Boundary terms in a cluster bound for the spinless t–V model on the face-centred cubic lattice at n = 1/2

Spinless fermions move on an infinite three-dimensional lattice. The bond vectors, in the lattice basis, are (1,0,0), (0,1,0), (0,0,1), (1,0,−1), (1,−1,0), (0,1,−1). Each site has twelve bonds.

  H = Σ_bonds [−t T_ij + V q_i q_j],

with T_ij = c†_i c_j + h.c. and q_i = n_i − ½. Here t = 1 and V = 4. There are n = 1/2 fermions per site, and e is the ground-state energy per site.

Take the cluster 000 001 002 010 011 020 100 101 110, with sites numbered 1 to 9 in that order. Sites are named by position, so 100 is the site at (1,0,0). Which equalities between the means of equivalent operators raise its lower bound on e most, once the weights of H's own terms are optimized?

Bounds are rounded outwards (lower ones down, upper ones up). Gaps and percentages come from the printed numbers.

Averaging a ground state over the lattice's symmetries keeps its energy and gives equivalent terms equal means. So if a cluster operator h has the same total coefficient, for each type of term, as one cell of H − μ Σ q_i, then e = ⟨h⟩, which is at least the lowest level λ of h over all sectors of particle number. Each bound has its own best μ, and a cluster's means refer to a mixture of the lowest states of h with the right density. The cluster has the bonds 12 14 17 23 24 25 27 28 35 38 45 46 47 49 56 58 59 69 78 79 89. Equal weights give
  h = −(2/7)(T_12 + T_14 + T_17 + T_23 + T_24 + T_25 + T_27 + T_28 + T_35 + T_38 + T_45 + T_46 + T_47 + T_49 + T_56 + T_58 + T_59 + T_69 + T_78 + T_79 + T_89) + (8/7)(q_1 q_2 + q_1 q_4 + q_1 q_7 + q_2 q_3 + q_2 q_4 + q_2 q_5 + q_2 q_7 + q_2 q_8 + q_3 q_5 + q_3 q_8 + q_4 q_5 + q_4 q_6 + q_4 q_7 + q_4 q_9 + q_5 q_6 + q_5 q_8 + q_5 q_9 + q_6 q_9 + q_7 q_8 + q_7 q_9 + q_8 q_9) − μ[(1/9)(q_1 + q_2 + q_3 + q_4 + q_5 + q_6 + q_7 + q_8 + q_9)],
and e ≥ −3.3379 at μ ≈ 1.75. The largest sector has 126 states. Some of the means that should agree are (uncertified)
  T_12 0.371, T_17 0.435, T_24 0.311, T_27 0.156, T_78 0.401;
  q_1 q_2 −0.070, q_1 q_7 −0.086, q_2 q_4 −0.053, q_2 q_7 −0.034, q_7 q_8 −0.076;
  q_1 0.082, q_2 −0.055, q_7 −0.027.
The optimized weights, at μ = 2.48, round to
  h = −0.93(T_12 + T_14 + T_23 + T_35 + T_46 + T_56)/6 − 0.24(T_17 + T_38 + T_69)/3 − 1.45(T_24 + T_25 + T_45)/3 − 2.42(T_27 + T_28 + T_47 + T_49 + T_58 + T_59)/6 − 0.96(T_78 + T_79 + T_89)/3 + 5.95(q_1 q_2 + q_1 q_4 + q_2 q_3 + q_3 q_5 + q_4 q_6 + q_5 q_6)/6 + 2.34(q_1 q_7 + q_3 q_8 + q_6 q_9)/3 + 5.25(q_2 q_4 + q_2 q_5 + q_4 q_5)/3 + 8.73(q_2 q_7 + q_2 q_8 + q_4 q_7 + q_4 q_9 + q_5 q_8 + q_5 q_9)/6 + 1.73(q_7 q_8 + q_7 q_9 + q_8 q_9)/3 − 0.33(q_1 + q_3 + q_6)/3 − 1.22(q_2 + q_4 + q_5)/3 − 0.93(q_7 + q_8 + q_9)/3.
With 0, 1, 2, … fermions the lowest levels are about 7.24, 1.38, −1.46, −2.78, −3.109, −3.112, −3.079, −2.25, 0.40, 4.76. The proved minimum gives e ≥ −3.1121. A separate certificate, not shown, has less rounded coefficients, and its own minimum over all particle numbers gives −3.1106.

Upper bounds come from trial states. Uncorrelated sites, filled at random, have energy 0. A Hartree–Fock state in a doubled cell (densities that differ by up to 0.92 on equivalent sites) gives e ≤ −2.2942. Separate rods holding 11/18 of the bonds, in matrix-product states of bond dimension 50, give e ≤ −1.6556. A gap is the distance from a lower bound to −2.2942, relative to the energy 2.2942 gained over the uncorrelated sites.

If operators F and G are equivalent in the lattice, a multiple of F − G may be added to h, and the best one forces ⟨F⟩ = ⟨G⟩. Below, operators are averaged over the permutations generated by (2 4)(3 6)(8 9) and (1 3)(4 5)(7 8). For the five types of operator whose means disagree most, among simple ones on up to three orbitals, imposing just the most violated relation gives
  q_7 T_24 − q_2 T_78, with mean 0.090: e ≥ −3.0688;
  T_15 − T_18, with mean 0.051: e ≥ −3.1015;
  q_1 T_38 − q_1 T_35, with mean 0.048: e ≥ −3.0953;
  q_7 T_58 − q_7 T_25, with mean 0.042: e ≥ −3.0944;
  q_1 T_89 − q_1 T_58, with mean 0.037: e ≥ −3.1041.
Each step below makes such trials and keeps the best, reoptimizing all coefficients. An arrow is a translation, and ~ another symmetry.
step | F | G | their sites | ⟨F⟩, ⟨G⟩ before | both after | lower bound | its rise as a share of the starting gap
1 | q_7 T_24 | q_2 T_78 | 100 001 010 ~ 001 100 101 | −0.004, −0.094 | −0.048 | −3.0688 | 5.1%
2 | q_7 T_12 | q_2 T_45 | 100 000 001 ~ 001 010 011 | −0.004, −0.066 | −0.025 | −3.0323 | 4.5%
3 | q_7 T_38 | q_1 T_78 | 100 002 101 ~ 000 100 101 | 0.051, 0.002 | 0.020 | −3.0173 | 1.8%
4 | q_1 T_27 | q_7 T_89 | 000 001 100 ~ 100 101 110 | 0.006, −0.036 | −0.010 | −3.0104 | 0.8%
5 | q_2 T_14 | q_7 T_28 | 001 000 010 ~ 100 001 101 | 0.0005, −0.043 | −0.017 | −2.9931 | 2.1%
6 | q_1 T_24 | q_2 T_78 | 000 001 010 ~ 001 100 101 | 0.007, −0.033 | −0.019 | −2.9852 | 1.0%
7 | q_2 T_49 | q_2 T_79 | 001 010 110 ~ 001 100 110 | 0.032, 0.0001 | 0.013 | −2.9754 | 1.2%
8 | q_2 T_46 | q_1 T_78 | 001 010 020 ~ 000 100 101 | 0.042, 0.011 | 0.018 | −2.9692 | 0.8%
9 | T_15 | T_18 | 000 011 ~ 000 101 | −0.117, −0.165 | −0.142 | −2.9649 | 0.5%
10 | q_1 T_25 | q_7 T_38 | 000 001 011 ~ 100 002 101 | 0.036, 0.018 | 0.024 | −2.9610 | 0.5%
11 | q_1 q_5 | q_1 q_8 | 000 011 ~ 000 101 | 0.026, 0.011 | 0.020 | −2.9562 | 0.6%
12 | q_7 T_89 | q_2 T_14 | 100 101 110 ~ 001 000 010 | −0.003, −0.026 | −0.016 | −2.9524 | 0.5%
13 | q_2 T_47 | q_2 T_78 | 001 010 100 ~ 001 100 101 | −0.010, −0.021 | −0.018 | −2.9490 | 0.4%
14 | q_7 T_58 | q_2 T_79 | 100 011 101 ~ 001 100 110 | 0.023, 0.012 | 0.013 | −2.9475 | 0.2%
15 | q_1 q_2 q_6 | q_1 q_3 q_7 | 000 001 020 ~ 000 002 100 | 0.006, −0.003 | 0.002 | −2.9460 | 0.2%

At step 5 the largest mismatch, 0.047 between T_15 and T_18, would have gained 0.0056, against 0.0173 for the one kept.

Optimizing the weights of H's terms imposes 10 relations and gives −3.1106. Whole families add to that:
family | more relations | lower bound | share of that gap closed
+ q_k T_ij | 30 | −2.9472 | 20%
+ q_k q_i q_j | 11 | −3.0308 | 10%
+ q_i q_j | 1 | −3.1008 | 1.2%
+ T_ij | 1 | −3.1015 | 1.1%
+ the families on up to two orbitals together | 2 | −3.0937 | 2.1%
+ the families on up to three orbitals together | 43 | −2.9368 | 21%
The single families' largest mismatches at the optimized weights are q_7 T_24 −0.004 against q_2 T_78 −0.094; q_2 q_7 q_8 0.019 against q_2 q_4 q_7 −0.003; q_1 q_5 0.040 against q_1 q_8 0.020; T_15 −0.177 against T_18 −0.228.
The last row took 2 s from a warm start, and the 15 chosen relations reach 95% of its gain over their starting point.

The gap 0.6426 of the best bound splits among the terms of H by the difference of their uncertified means:
term | coefficient per site | mean in the bound | in the best trial state | part of the gap
T_ij | −6 | 0.2471 | 0.0887 | 0.950
q_i q_j | 24 | −0.0606 | −0.0734 | −0.307

Result: −2.9368 ≤ e ≤ −2.2942, a gap of 28%. The lower bound comes from adding the families on up to three orbitals together, by a separate certificate that is not shown.